Sums of squares for a spin-½ chain with YXY, XZ and ZX terms

Each site n ∈ ℤ has a spin ½, with Pauli matrices Xₙ, Yₙ, Zₙ, and

H = Σₙ [YₙXₙ₊₁Yₙ₊₂ − 1.5 (XₙZₙ₊₁ + ZₙXₙ₊₁)].

Bound the ground-state energy per site, e, by writing H as a constant plus squares.

Bounds are rounded outwards (lower ones down, upper ones up). Gaps come from the printed numbers.

Term by term, e ≥ −4. Anticommuting terms do better, with a term shared among its translates where that helps: (−0.75X₁Z₂ − 0.75X₂Z₃)² = 1.125 and (−0.75Z₁X₂ + Y₂X₃Y₄ − 0.75Z₂X₃)² = 2.125, so e ≥ −√1.125 − √2.125 ≥ −2.519.

A square A†A has a nonnegative mean, and a Pauli string's lies in [−1, 1]. Write ≃ for equality once summed over translates.
A = 5 − 3Z₁X₂ − 3Z₂X₃ + 2Y₂X₃Y₄ has A†A = 47 − 30Z₁X₂ − 30Z₂X₃ + 20Y₂X₃Y₄ ≃ 47 − 60Z₁X₂ + 20Y₁X₂Y₃.
B = 5 − 3X₂Z₃ − 3X₃Z₄ + 2Y₁X₂Y₃ has B†B = 47 − 30X₂Z₃ − 30X₃Z₄ + 20Y₁X₂Y₃ ≃ 47 − 60X₁Z₂ + 20Y₁X₂Y₃.
The summand of H is then ≃ 0.025 A†A + 0.025 B†B − 2.35, so e ≥ −2.35.

Matrix-product states of bond dimension χ give e ≤ −2.042 (χ = 2), −2.103 (χ = 4) and −2.108 (χ = 8 to 32). From its unrounded means, the best has ⟨A†A⟩ = 4.83 and ⟨B†B⟩ = 4.83. With their weights these contribute 0.121 + 0.121 = 0.242, which up to rounding is its excess over −2.35. The best product state found has −1.500, which puts the correlation energy at about 0.608. Gaps to −2.108 below are fractions of that.

A semidefinite program finds the best squares built from all strings, of limited length, in a window of sites, with leftover terms of H bounded by their size:

most factors | most sites spanned | window | strings | e ≥ | gap | time
1 | 1 | 4 | 13 | −4 | 311% | 0.02 s
1 | 1 | 12 | 37 | −4 | 311% | 0.04 s
2 | 2 | 4 | 40 | −2.279 | 28% | 0.04 s
2 | 2 | 10 | 112 | −2.189 | 13% | 0.5 s
2 | 3 | 6 | 100 | −2.169 | 10% | 0.3 s
3 | 3 | 4 | 112 | −2.250 | 23% | 0.2 s
3 | 3 | 6 | 208 | −2.136 | 4.6% | 4 s
2 | 3 | 10 | 184 | −2.145 | 6.1% | 3 s

So −2.136 ≤ e ≤ −2.108. The lower bound comes from the row (3, 3, 6), by a separate certificate that is not printed. The row (2, 3, 6) falls from −2.169 to −2.193 when the squares may not use Yₙ anywhere, −2.182 without YₙXₙ₊₁, −2.182 without XₙYₙ₊₁, −2.182 without Xₙ, −2.181 without XₙXₙ₊₁, −2.180 without ZₙZₙ₊₁, −2.178 without Zₙ and −2.175 without ZₙXₙ₊₁. Other strings, which it uses no more than these, were not tested.

uncertified mean | best row's optimum | trial state
YₙXₙ₊₁Yₙ₊₂ | −0.303 | −0.295
XₙZₙ₊₁ | 0.611 | 0.604
ZₙXₙ₊₁ | 0.611 | 0.604